What does it cost to align the spins of No⁴⁷⁺?

The nobelium ion No⁴⁷⁺ has 55 electrons and a fixed nucleus, with H = Σᵢ(−½∇ᵢ² − 102/rᵢ) + W (continuum, nonrelativistic, atomic units), where W sums 1/rᵢⱼ over 1485 pairs. Bound the lowest energy E(S) at total spin S = 1/2, 9/2, 17/2, 25/2, 33/2, 41/2, 45/2, 53/2 and 55/2, and compare it with the ground state's, E₀.

Bounds, including those on the percentage cost of full polarization, are rounded outwards (lower ones down, upper ones up). Gaps and percentages come from the printed numbers.

The Hartree–Fock determinant [Kr] 4d¹⁰ 4f⁹ ⁶H° gives E₀ ≤ −31454. A multiplet of spin S or more has a component with 55/2 + S electrons up and 55/2 − S down, which fill levels separately. Without W, shell n holds n² of each at −5202/n²:

S | up, by shell | down, by shell | Σ 1/(2n²) | E(S) ≥
1/2 | 1 + 4 + 9 + 14 | 1 + 4 + 9 + 13 | 123/32 | −39991
9/2 | 1 + 4 + 9 + 16 + 2 | 1 + 4 + 9 + 9 | 3057/800 | −39757
17/2 | 1 + 4 + 9 + 16 + 6 | 1 + 4 + 9 + 5 | 3021/800 | −39289
25/2 | 1 + 4 + 9 + 16 + 10 | 1 + 4 + 9 + 1 | 597/160 | −38820
33/2 | 1 + 4 + 9 + 16 + 14 | 1 + 4 + 6 | 271/75 | −37594
41/2 | 1 + 4 + 9 + 16 + 18 | 1 + 4 + 2 | 781/225 | −36114
45/2 | 1 + 4 + 9 + 16 + 20 | 1 + 4 | 17/5 | −35374
53/2 | 1 + 4 + 9 + 16 + 24 | 1 | 149/50 | −31004
55/2 | 1 + 4 + 9 + 16 + 25 | 0 | 5/2 | −26010

This already excludes S ≥ 53/2 for the ground state. Smearing the 55 electrons to Gaussians of width s lowers their repulsion, and their difference from a screening charge (charges q shaped like exp(−r²/a²)) has a positive Coulomb energy. Dropping that square gives Onsager's inequality W ≥ Σᵢu(rᵢ) − D, with u(r) = maxₛ[Σq erf(r/√(a² + s²))/r − 1/(√(2π)s)] and D = ΣΣqq′/√(π(a² + a′²)). That leaves independent electrons, whose lowest levels we add up. In −½∇² − 102/r + u with no condition on the spin, (q, a) = (1.6, 0.014), (5.7, 0.039), (14.9, 0.097), (32.5, 0.24) gives D ≤ 7728.25 and, per electron, the lower bounds 1s² −4681.98, 2s² −896.45, 2p⁶ −874.62, 3s² −288.81, 3p⁶ −277.67, 3d¹⁰ −256.50, 4s² −125.09, 4p⁶ −119.66, 4d¹⁰ −109.48, 4f⁹ −95.62, so E₀ ≥ −24136.74 − 7728.25 ≥ −31865.

Refitting the screening for each S, and taking a determinant of that spin, brackets each excitation energy:

S | determinant | E(S) ≤ | E(S) ≥ | E(S) − E₀
1/2 | [Kr] 4d¹⁰ 4f⁹ | −31453 | −31865 | 0 to 412
9/2 | [Kr] 4d¹⁰ 4f⁷ 5s 5p | −31402 | −31809 | 0 to 463
17/2 | [Kr] 4d⁶ 4f⁷ 5s 5p³ 5d² | −31224 | −31619 | 0 to 641
25/2 | [Ar] 3d¹⁰ 4s² 4p³ 4d⁵ 4f⁷ 5s 5p³ 5d⁵ 5f | −30995 | −31376 | 78 to 870
33/2 | [Ar] 3d⁷ 4s 4p³ 4d⁵ 4f⁷ 5s 5p³ 5d⁵ 5f⁵ | −30300 | −30654 | 800 to 1565
41/2 | [Ne] 3s² 3p⁴ 3d⁵ 4s 4p³ 4d⁵ 4f⁷ 5s 5p³ 5d⁵ 5f⁷ 5g² | −29375 | −29697 | 1757 to 2490
45/2 | [Ne] 3s 3p³ 3d⁵ 4s 4p³ 4d⁵ 4f⁷ 5s 5p³ 5d⁵ 5f⁷ 5g⁴ | −28866 | −29169 | 2285 to 2999
53/2 | 1s² 2s 2p³ 3s 3p³ 3d⁵ 4s 4p³ 4d⁵ 4f⁷ 5s 5p³ 5d⁵ 5f⁷ 5g⁸ | −25315 | −25548 | 5906 to 6550
55/2 | 1s 2s 2p³ 3s 3p³ 3d⁵ 4s 4p³ 4d⁵ 4f⁷ 5s 5p³ 5d⁵ 5f⁷ 5g⁹ | −20570 | −20766 | 10688 to 11295

Here are the certificates for four of these rows. For S = 17/2, (q, a) = (2, 0.015), (7.5, 0.047), (19.5, 0.12), (25.5, 0.3) and D ≤ 7338.94 (the unrounded sum of self-energies near 106, 477, 1264, 865 and cross terms near 343, 364, 192, 1280, 711, 1737). For S = 25/2, (q, a) = (2.2, 0.016), (8.8, 0.051), (23.2, 0.14), (20.5, 0.37) and D ≤ 7115.84 (the unrounded sum of self-energies near 121, 606, 1534, 453 and cross terms near 409, 409, 137, 1546, 545, 1357). For S = 45/2, (q, a) = (2.2, 0.016), (8.1, 0.05), (15.3, 0.14), (29.4, 0.38) and D ≤ 5958.25 (the unrounded sum of self-energies near 121, 523, 667, 907 and cross terms near 383, 270, 192, 941, 701, 1253). For S = 55/2, (q, a) = (1.8, 0.023), (5.2, 0.063), (14.6, 0.15), (33.4, 0.37) and D ≤ 4959.96 (the unrounded sum of self-energies near 56.2, 171, 567, 1203 and cross terms near 157, 195, 183, 527, 522, 1378). Lower bounds on the filled levels:

subshell | S = 17/2 | S = 25/2 | S = 45/2 | S = 55/2
1s | 1↑ 1↓ −4692.06 | 1↑ 1↓ −4699.23 | 1↑ 1↓ −4749.19 | 1↑ −4862.51
2s | 1↑ 1↓ −905.69 | 1↑ 1↓ −911.66 | 1↑ 1↓ −954.85 | 1↑ −1011.76
2p | 3↑ 3↓ −884.12 | 3↑ 3↓ −890.18 | 3↑ 3↓ −935.15 | 3↑ −1000.86
3s | 1↑ 1↓ −297.04 | 1↑ 1↓ −301.66 | 1↑ −328.51 | 1↑ −350.70
3p | 3↑ 3↓ −286.04 | 3↑ 3↓ −290.78 | 3↑ −319.14 | 3↑ −344.02
3d | 5↑ 5↓ −265.05 | 5↑ 5↓ −270.11 | 5↑ −302.16 | 5↑ −330.90
4s | 1↑ 1↓ −130.22 | 1↑ 1↓ −133.28 | 1↑ −144.68 | 1↑ −152.40
4p | 3↑ 3↓ −124.90 | 3↑ −128.01 | 3↑ −139.94 | 3↑ −148.47
4d | 5↑ 1↓ −114.97 | 5↑ −118.20 | 5↑ −131.39 | 5↑ −140.78
4f | 7↑ −101.78 | 7↑ −105.23 | 7↑ −120.49 | 7↑ −129.78
5s | 1↑ −71.58 | 1↑ −72.80 | 1↑ −76.83 | 1↑ −79.59
5p | 3↑ −68.96 | 3↑ −70.18 | 3↑ −74.36 | 3↑ −77.37
5d | 2↑ −64.17 | 5↑ −65.41 | 5↑ −69.89 | 5↑ −73.07
5f | empty | 1↑ −59.40 | 7↑ −64.17 | 7↑ −66.99
5g | empty | empty | 4↑ −57.69 | 9↑ −59.47

So E(17/2) ≥ −24279.96 − 7338.94 ≥ −31619, E(25/2) ≥ −24259.95 − 7115.84 ≥ −31376, E(45/2) ≥ −23209.90 − 5958.25 ≥ −29169 and E(55/2) ≥ −15805.49 − 4959.96 ≥ −20766. As −31376 > −31454, every ground state of No⁴⁷⁺ has S ≤ 23/2. S = 17/2 is not excluded: its determinant is 230 above the best one, but its gap is 395. Between neighbouring rows the bounds prove E(25/2) < E(33/2), E(33/2) < E(41/2), E(41/2) < E(45/2), E(45/2) < E(53/2) and E(53/2) < E(55/2).

Each gap, split by evaluating the steps in the determinant, against its exchange energy X (uncertified):

S | gap | smearing loss | dropped square | the rest | X | gap/X
1/2 | 412 | 181 | 229 | 2 | 432 | 0.95
9/2 | 407 | 178 | 225 | 4 | 429 | 0.95
17/2 | 395 | 172 | 220 | 3 | 423 | 0.93
25/2 | 381 | 165 | 213 | 3 | 421 | 0.90
33/2 | 354 | 152 | 199 | 3 | 409 | 0.87
41/2 | 322 | 137 | 182 | 3 | 398 | 0.81
45/2 | 303 | 127 | 173 | 3 | 398 | 0.76
53/2 | 233 | 95 | 136 | 2 | 370 | 0.63
55/2 | 196 | 72 | 121 | 3 | 346 | 0.57

From S = 1/2 to 55/2 the antiparallel pairs, which no Fermi hole keeps apart, go from 756 to 0, and the smearing loss from 42% to 21% of X. Full polarization costs between 33.9% and 35.5% of the total binding energy.